Raising a lower bound one three-body moment at a time: 4 electrons in 4 orbitals of propynal with its C2–C3 bond stretched to 2.50 Å

Propynal (C₃H₂O, SMILES C#CC=O, with its heavy atoms numbered from the left), with its C2–C3 bond stretched from 1.43 to 2.50 Å. Bond lengths in Å: C1–C2, C3–O 1.20. We keep 4 electrons in 4 localized RHF/6-31G orbitals, and freeze the other 24. Filled in the mean field: 1 = σ(C2–C3), 2 = π(C1–C2). Empty: 3 = π*(C1–C2), 4 = σ*(C2–C3–O).

Let a_p and b_p remove an up and a down electron from orbital p, and E_pq = a_p†a_q + b_p†b_q. Then H = Σ h_pq E_pq + ½ Σ (pq|rs) (E_pq E_rs − δ_qr E_ps) is defined by these rounded integrals, with h_pq = h_qp and (pq|rs) = (qp|rs) = (rs|pq). Any others are set to zero. That can drop small repulsion integrals, apart from their mean field, which we add to h. With that and the rounding, this H is only a model of the active space. Energies are in millihartree.
h11 = −1599, h22 = −1478, h33 = −1168, h44 = −1125, h12 = −2, h14 = −238, h23 = 175, h24 = 5, h34 = 4
(11|11) = 488, (11|22) = 325, (11|33) = 358, (11|44) = 427, (22|22) = 473, (22|33) = 483, (22|44) = 255, (33|33) = 516, (33|44) = 277, (44|44) = 497
(12|12) = 20, (13|13) = 33, (14|14) = 136, (23|23) = 140, (24|24) = 8, (34|34) = 15
(11|14) = 61, (11|23) = −102, (22|12) = 2, (22|14) = 95, (22|23) = 4, (22|24) = −3, (33|12) = 2, (33|14) = 111, (33|23) = −6, (33|24) = −3, (44|12) = −4, (44|14) = −49, (44|23) = −70, (44|24) = 2, (44|34) = 2
(12|13) = −25, (12|14) = 2, (12|24) = 12, (12|34) = −16, (13|24) = −15, (13|34) = 22, (14|23) = −42, (14|24) = −2, (23|34) = −2, (24|34) = −10

E₀ is the lowest energy of this finite-basis H for N↑ = 2 up and N↓ = 2 down electrons. Write u_p = a_p†a_p and d_p = b_p†b_p for the occupations. ⟨H⟩ is linear in the moments, the expectation values of normal-ordered products, which make up the reduced density matrices (RDMs). As H is real, we can take the state to be real, so that a product and its adjoint have the same moment. We also average every state over exchanging up and down, so that ⟨d1⟩ = ⟨u1⟩ and so on. Minimizing ⟨H⟩ over all values of the moments that meet a chosen set of necessary conditions is a semidefinite program, and gives a lower bound (the variational 2-RDM method, or bootstrap).

The N-representability conditions that we impose are:
- Sum rules: ⟨(N↑ − 2)X⟩ = ⟨(N↓ − 2)X⟩ = 0, where X is 1, a_p†a_q or b_p†b_q.
- Products of occupations have the moments of some probability distribution over determinants. Any other moment has the box bounds ±0.5.
- The square O†O has ⟨O†O⟩ ≥ 0 for every real combination O of the operators in a chosen basis, so that their moment matrix ⟨A†B⟩ is positive semidefinite. It has a block for each way of changing N↑ and N↓, up to exchanging them: a†a (with b†b and 1), a†b, aa, ba, a†a†, a†b†, a and a†. Complete blocks give the P (pair), Q (hole pair) and G (particle–hole) conditions.

This H is small enough to diagonalize, so we do that first. To make a trial state, we take the main kets of the exact lowest state, and optimize and round their amplitudes. This trial state, which we don't normalize, gives an upper bound. In its kets, pq creates the singlet pair a_p†b_q† + a_q†b_p†, and pp creates a_p†b_p†.
ψ = 50|11 22⟩ − 10|22 44⟩ − 9|11 33⟩ − 3|14 22⟩ − 2|12 34⟩ + 2|33 44⟩ − |22 33⟩
Its energy is U ≈ −3990.356, and its correlation energy, counted from its first ket, is 57. The orbitals hold 1.91, 1.93, 0.07 and 0.09 electrons. By the gap we mean U minus the lower bound, and by a gain or loss a rise or fall of the lower bound.

Let T be a product that moves one or two electrons, and let Π project on a pattern of occupations of some spin orbitals that T leaves alone, its spectators. The Cauchy–Schwarz inequality gives |⟨ΠT⟩| ≤ √(⟨ΠT†T⟩⟨ΠTT†⟩), which is the condition from a 2×2 moment matrix. For T = a1†a2, say, T†T = u2(1 − u1) and TT† = u1(1 − u2). So the right side has the probabilities of the determinants that ΠT acts on and leads to, and our distribution gives both. With one spectator for a T that moves two electrons, or two for a T that moves one, the left sides for all the patterns share a single new three-body moment z: the average of T times the spectators' occupations. Each confines z to an interval, and if the intervals don't meet, the minimizer is ruled out.

We start with these operators in the basis:
Complete blocks: a†a, a†b
The bound is then −4002.74.

At each step we add one three-body moment with its inequalities. A candidate's conflict is the highest lower end of its intervals minus the lowest upper end, which is never positive in a true state. We work it out for every new moment whose patterns can all occur. Where it is positive, we shortlist the moments with the largest conflicts, the best by a cheap score that uses ψ, and a few at random. We try each candidate by solving again, and keep the best. Those that we show or work through are picked afterwards: the winner, and a random sample of the others. Choices are made before rounding, and ties or very near ties are broken arbitrarily. Gains, losses and computed bounds follow from the rounded gaps, so a very small gain or loss shows as zero. Moments, matrix entries, weights and other diagnostics are each rounded from unrounded values, so they can disagree in the last digits, or show as zero when small. Numbers are computed in floating point unless they are called proved. Proved bounds are rounded outwards, and the windows between them come from the printed numbers, as do percentages. By the minimizer we mean the optimal moments, taken near their analytic centre if they aren't unique.

Step 1. The gap is 12.38. We try 15 candidates, and show 9.
The off-diagonal moments that lower the minimizer's energy most, relative to ψ, are ⟨a1†b1†b3a3⟩ = −0.19 (−0.02 in ψ; coefficient 66 in ⟨H⟩, counting every term with this moment), ⟨a2†b2†b3a3⟩ = −0.203 (−0.173 in ψ; coefficient 280 in ⟨H⟩), ⟨a1†a4⟩ = −0.039 (−0.044 in ψ; coefficient −952 in ⟨H⟩) and ⟨a1†b1†b4a4⟩ = −0.206 (−0.190 in ψ; coefficient 272 in ⟨H⟩).
The minimizer's likeliest determinants, leaving out mirror images, have these probabilities (and in ψ): u1u2d1d2 0.94 (0.92), u3u4d3d4 0.036 (0.0015), u2u4d2d4 0.0088 (0.037), u1u3d1d3 0.0050 (0.030), u1u2d2d4 0.0014 (0.0033), u1u3d3d4 0.0012 (0.0000), u1u3d2d4 0.0005 (0.0015).
(a) Take T = a1†b1†b3a3 and z = ⟨u2T⟩. The minimizer has ⟨T⟩ = −0.186 (−0.02 in ψ; coefficient 66 in ⟨H⟩).
For u2 = 1, |z| ≤ √(0 × 0.94) = 0.000.
For u2 = 0, |⟨T⟩ − z| ≤ √(0.036 × 0.00000005) = 0.000, so −0.186 ≤ z ≤ −0.186.
The conflict is 0.186, and adding z gains 7.26.
(b) Take T = a2†b2†b3a3 and z = ⟨u4T⟩. The minimizer has ⟨T⟩ = −0.203 (−0.173 in ψ; coefficient 280 in ⟨H⟩).
For u4 = 1, |z| ≤ √(0.037 × 0.0102) = 0.019.
For u4 = 0, |⟨T⟩ − z| ≤ √(0.00618 × 0.95) = 0.077, so −0.280 ≤ z ≤ −0.126.
The conflict is 0.107, and adding z gains 4.85.
Other candidates:
T | spectators | conflict | gain
a1†a4 | d1, d3 | 0.011 | 0.26
a1†a4 | d3, d4 | 0.011 | 0.25
a1†b1†b3a3 | u4 | 0.19 | 7.26
a1†b1†b4a4 | u3 | 0.10 | 3.87
a2†b2†b4a4 | u3 | 0.18 | 2.50
a3†b3†b4a4 | u1 | 0.0060 | 0.26
a1†b4†b3a2 | u4 | 0.0060 | 0.56
We keep T = a1†b1†b3a3 with spectator u2.

Step 2. The gap is 5.12. We try 15 candidates, and show 9.
(a) Take T = a2†a3 and z = ⟨d1d2T⟩. The minimizer has ⟨T⟩ = −0.0130 (−0.002 in ψ; coefficient 700 in ⟨H⟩), ⟨d1T⟩ = −0.0094 (0.000 in ψ; coefficient −408 in ⟨H⟩) and ⟨d2T⟩ = −0.0168 (−0.002 in ψ; coefficient 16 in ⟨H⟩).
For d1 = 1 and d2 = 1, |z| ≤ √(0 × 0.93) = 0.0000.
For d1 = 1 and d2 = 0, |⟨d1T⟩ − z| ≤ √(0.0212 × 0.00168) = 0.0060, so −0.0154 ≤ z ≤ −0.0034.
For d1 = 0 and d2 = 1, |⟨d2T⟩ − z| ≤ √(0.00271 × 0.0346) = 0.0097, so −0.0265 ≤ z ≤ −0.0071.
For d1 = 0 and d2 = 0, |⟨T⟩ − ⟨d1T⟩ − ⟨d2T⟩ + z| ≤ √(0.012 × 0) = 0.0000, so −0.0132 ≤ z ≤ −0.0132.
The conflict is 0.0132, and adding z gains 0.01.
(b) Take T = a2†b2†b4a4 and z = ⟨u1T⟩. The minimizer has ⟨T⟩ = −0.101 (0.00 in ψ; coefficient 16 in ⟨H⟩).
For u1 = 1, |z| ≤ √(0 × 0.92) = 0.000.
For u1 = 0, |⟨T⟩ − z| ≤ √(0.012 × 0) = 0.000, so −0.101 ≤ z ≤ −0.101.
The conflict is 0.101, and adding z gains 0.71.
Other candidates:
T | spectators | conflict | gain
a2†a3 | d3, d4 | 0.013 | 0.01
a1†b1†b4a4 | u2 | 0.016 | 0.14
a1†b1†b4a4 | u3 | 0.016 | 0.14
a1†b2†b4a2 | d3 | 0.0012 | 0.05
a2†b2†b3a3 | u4 | 0.019 | 0.34
a2†b2†b4a4 | u3 | 0.10 | 0.71
a3†b4†b3a4 | u1 | 0.0010 | 0.03
We keep T = a2†b2†b4a4 with spectator u1.

Step 3. The gap is 4.41. We try 15 candidates, and show 6.
(a) Take T = a2†a3 and z = ⟨d1d2T⟩. The minimizer has ⟨T⟩ = −0.0132 (−0.002 in ψ; coefficient 700 in ⟨H⟩), ⟨d1T⟩ = −0.0084 (0.000 in ψ; coefficient −408 in ⟨H⟩) and ⟨d2T⟩ = −0.0169 (−0.002 in ψ; coefficient 16 in ⟨H⟩).
For d1 = 1 and d2 = 1, |z| ≤ √(0 × 0.92) = 0.0000.
For d1 = 1 and d2 = 0, |⟨d1T⟩ − z| ≤ √(0.0298 × 0.00080) = 0.0049, so −0.0133 ≤ z ≤ −0.0035.
For d1 = 0 and d2 = 1, |⟨d2T⟩ − z| ≤ √(0.00226 × 0.0426) = 0.0098, so −0.0267 ≤ z ≤ −0.0071.
For d1 = 0 and d2 = 0, |⟨T⟩ − ⟨d1T⟩ − ⟨d2T⟩ + z| ≤ √(0.0034 × 0) = 0.0000, so −0.0121 ≤ z ≤ −0.0121.
The conflict is 0.0121, and adding z gains 0.01.
(b) Take T = a1†b2†b4a3 and z = ⟨d1T⟩. The minimizer has ⟨T⟩ = 0.044 (0.038 in ψ; coefficient −60 in ⟨H⟩).
For d1 = 1, |z| ≤ √(0.00042 × 0.92) = 0.020.
For d1 = 0, |⟨T⟩ − z| ≤ √(0.0049 × 0) = 0.000, so 0.044 ≤ z ≤ 0.044.
The conflict is 0.024, and adding z gains 0.20.
Other candidates:
T | spectators | conflict | gain
a1†b2†b3a4 | u3 | 0.020 | 0.21
a1†b2†b3a4 | d4 | 0.018 | 0.01
a1†b3†b4a2 | u3 | 0.017 | 0.54
a1†b3†b4a2 | d1 | 0.017 | 0.54
We keep T = a1†b3†b4a2 with spectator u3.

Step 4. The gap is 3.87. We try 15 candidates, and show 7.
The minimizer's likeliest determinants, leaving out mirror images, have these probabilities (and in ψ): u1u2d1d2 0.92 (0.92), u2u4d2d4 0.033 (0.037), u1u3d1d3 0.022 (0.030), u3u4d3d4 0.0082 (0.0015), u1u3d2d4 0.0025 (0.0015), u1u2d2d4 0.0024 (0.0033), u2u3d3d4 0.0016 (0.0000).
(a) Take T = a1†b2†b4a4 and z = ⟨u3T⟩. The minimizer has ⟨T⟩ = 0.0060 (0.000 in ψ; coefficient −8 in ⟨H⟩).
For u3 = 1, |z| ≤ √(0.0084 × 0) = 0.0000.
For u3 = 0, |⟨T⟩ − z| ≤ √(0 × 0.92) = 0.0000, so 0.0060 ≤ z ≤ 0.0060.
The conflict is 0.0060, and adding z gains 0.00.
(b) Take T = a2†b2†b3a3 and z = ⟨u1T⟩. The minimizer has ⟨T⟩ = −0.1771 (−0.173 in ψ; coefficient 280 in ⟨H⟩).
For u1 = 1, |z| ≤ √(0.02243 × 0.9226) = 0.1439.
For u1 = 0, |⟨T⟩ − z| ≤ √(0.00821 × 0.0357) = 0.0171, so −0.1942 ≤ z ≤ −0.1600.
The conflict is 0.0161, and adding z gains 0.17.
Other candidates:
T | spectators | conflict | gain
a1†b1†b4a4 | u2 | 0.012 | 0.13
a1†b1†b4a4 | u3 | 0.012 | 0.13
a2†b3†b2a4 | u3 | 0.00034 | 0.00
a1†b4†b2a2 | u4 | 0.013 | 0.11
a1†b4†b2a2 | d3 | 0.013 | 0.11
We keep T = a2†b2†b3a3 with spectator u1.

Step 5. The gap is 3.70. We try 15 candidates, and show 8.
(a) Take T = a1†a3†a4a2 and z = ⟨d2T⟩. The minimizer has ⟨T⟩ = 0.0172 (0.0140 in ψ; coefficient 104 in ⟨H⟩).
For d2 = 1, |z| ≤ √(0.042 × 0.000236) = 0.0031.
For d2 = 0, |⟨T⟩ − z| ≤ √(0.000236 × 0.029) = 0.0026, so 0.0146 ≤ z ≤ 0.0198.
The conflict is 0.0115, and adding z gains 0.19.
(b) Take T = a1†b2†b3a4 and z = ⟨u2T⟩. The minimizer has ⟨T⟩ = 0.046 (0.038 in ψ; coefficient −168 in ⟨H⟩).
For u2 = 1, |z| ≤ √(0.00024 × 0.92) = 0.015.
For u2 = 0, |⟨T⟩ − z| ≤ √(0.0041 × 0.00024) = 0.001, so 0.045 ≤ z ≤ 0.047.
The conflict is 0.030, and adding z gains 0.23.
Other candidates:
T | spectators | conflict | gain
a2†a3 | d1, d2 | 0.011 | 0.00
a2†a4 | d2, d3 | 0.0045 | 0.00
a1†b1†b4a4 | u3 | 0.0042 | 0.05
a1†b2†b3a4 | d4 | 0.027 | 0.01
a1†b4†b2a2 | d3 | 0.0079 | 0.06
a1†b4†b3a2 | u3 | 0.0025 | 0.06
We keep T = a1†b2†b3a4 with spectator u2.

Step 6. The gap is 3.47. We try 17 candidates, and show 8.
(a) Take T = a2†a3 and z = ⟨d1d2T⟩. The minimizer has ⟨T⟩ = −0.0170 (−0.002 in ψ; coefficient 700 in ⟨H⟩), ⟨d1T⟩ = −0.0107 (0.000 in ψ; coefficient −408 in ⟨H⟩) and ⟨d2T⟩ = −0.0212 (−0.002 in ψ; coefficient 16 in ⟨H⟩).
For d1 = 1 and d2 = 1, |z| ≤ √(0 × 0.92) = 0.0000.
For d1 = 1 and d2 = 0, |⟨d1T⟩ − z| ≤ √(0.0298 × 0.00131) = 0.0062, so −0.0169 ≤ z ≤ −0.0045.
For d1 = 0 and d2 = 1, |⟨d2T⟩ − z| ≤ √(0.00280 × 0.0425) = 0.0109, so −0.0321 ≤ z ≤ −0.0103.
For d1 = 0 and d2 = 0, |⟨T⟩ − ⟨d1T⟩ − ⟨d2T⟩ + z| ≤ √(0.0023 × 0.00065) = 0.0012, so −0.0161 ≤ z ≤ −0.0137.
The conflict is 0.0137, and adding z gains 0.04.
(b) Take T = a1†b2†b4a4 and z = ⟨d3T⟩. The minimizer has ⟨T⟩ = 0.0075 (0.000 in ψ; coefficient −8 in ⟨H⟩).
For d3 = 1, |z| ≤ √(0.0029 × 0) = 0.0000.
For d3 = 0, |⟨T⟩ − z| ≤ √(0 × 0.91) = 0.0000, so 0.0075 ≤ z ≤ 0.0075.
The conflict is 0.0075, and adding z gains 0.01.
Other candidates:
T | spectators | conflict | gain
a1†a4 | u2, d1 | 0.0022 | 0.00
a2†a3 | d3, d4 | 0.014 | 0.04
a2†a4 | d2, d3 | 0.00045 | 0.00
a2†a4 | d3, d4 | 0.0065 | 0.00
a1†b2†b3a4 | d4 | 0.0056 | 0.00
a1†b4†b2a2 | u3 | 0.0058 | 0.03
We keep T = a2†a3 with spectators d1 and d2.

Step 7. The gap is 3.43. We try 15 candidates, and show 9.
The minimizer's likeliest determinants, leaving out mirror images, have these probabilities (and in ψ): u1u2d1d2 0.91 (0.92), u2u4d2d4 0.038 (0.037), u1u3d1d3 0.030 (0.030), u1u2d2d4 0.0038 (0.0033), u3u4d3d4 0.0023 (0.0015), u1u4d2d3 0.0013 (0.0015), u1u3d2d4 0.0012 (0.0015).
Take T = a1†b4†b2a2 and z = ⟨u3T⟩. The minimizer has ⟨T⟩ = −0.0068 (0.000 in ψ; coefficient 48 in ⟨H⟩).
For u3 = 1, |z| ≤ √(0.00020 × 0) = 0.0000.
For u3 = 0, |⟨T⟩ − z| ≤ √(0.0038 × 0.00027) = 0.0010, so −0.0078 ≤ z ≤ −0.0058.
The conflict is 0.0058, and adding z gains 0.03.
Other candidates:
T | spectators | conflict | gain
a2†a4 | u1, d4 | 0.00068 | 0.00
a1†b2†b3a4 | d1 | 0.0075 | 0.01
a1†b2†b3a4 | d4 | 0.0075 | 0.01
a1†b2†b4a4 | d3 | 0.0076 | 0.01
a1†b3†b2a2 | u3 | 0.0020 | 0.01
a1†b4†b2a2 | d1 | 0.0057 | 0.03
a1†b4†b3a3 | u2 | 0.0030 | 0.01
a1†b4†b3a3 | d1 | 0.0024 | 0.01
We keep T = a1†b4†b2a2 with spectator u3.

Step 8. The gap is 3.40. We try 15 candidates, and show 11.
Take T = a2†b3†b4a4 and z = ⟨u1T⟩. The minimizer has ⟨T⟩ = 0.0055 (0.000 in ψ; coefficient −40 in ⟨H⟩).
For u1 = 1, |z| ≤ √(0.00027 × 0) = 0.0000.
For u1 = 0, |⟨T⟩ − z| ≤ √(0.00053 × 0.00017) = 0.0003, so 0.0052 ≤ z ≤ 0.0058.
The conflict is 0.0052, and adding z gains 0.05.
Other candidates:
T | spectators | conflict | gain
a1†b2†b1a3 | d3 | 0.0016 | 0.02
a1†b2†b3a4 | d1 | 0.0040 | 0.00
a1†b2†b4a4 | d1 | 0.0078 | 0.01
a1†b2†b4a4 | d3 | 0.0078 | 0.01
a1†b3†b4a4 | d1 | 0.0012 | 0.01
a2†b3†b4a4 | d2 | 0.0052 | 0.05
a3†b3†b4a4 | u1 | 0.0047 | 0.01
a1†b4†b3a3 | u2 | 0.0037 | 0.02
a1†b4†b3a3 | u4 | 0.0037 | 0.02
a3†b4†b3a4 | u2 | 0.00038 | 0.00
We keep T = a2†b3†b4a4 with spectator u1.

With 8 three-body moments, the bound is −3993.71 and the gap is 3.35. We stop here, because our limited search finds no candidate that gains much, though a wider one might. This is what each of the earlier moments is now worth:
T | spectators | gain when added | loss if removed now
a1†b1†b3a3 | u2 | 7.26 | 2.18
a2†b2†b4a4 | u1 | 0.71 | 0.45
a1†b3†b4a2 | u3 | 0.54 | 0.50
a2†b2†b3a3 | u1 | 0.17 | 0.28
a1†b2†b3a4 | u2 | 0.23 | 0.22
a2†a3 | d1, d2 | 0.04 | 0.04
a1†b4†b2a2 | u3 | 0.03 | 0.07
Adding all the 232 other such moments whose patterns can all occur would leave a gap of 2.972.
For comparison, complete P, Q and G conditions with our distribution over determinants but none of these inequalities would leave a gap of 4.19. Adding the T1 and T2 conditions as well, ⟨O†O + OO†⟩ ≥ 0 for every cubic O, would leave 1.013.

The sum-of-squares certificate for the conditions that we chose, rounded to rational numbers and verified in exact arithmetic, proves E₀ ≥ −3993.71.

With the trial state, we have proved −3993.71 ≤ E₀ ≤ −3990.35, a window of 3.36, or 5.9% of ψ's correlation energy. Our earlier diagonalization gave E₀ ≈ −3991.32, so the lower bound is off by 2.39 and the upper by 0.97.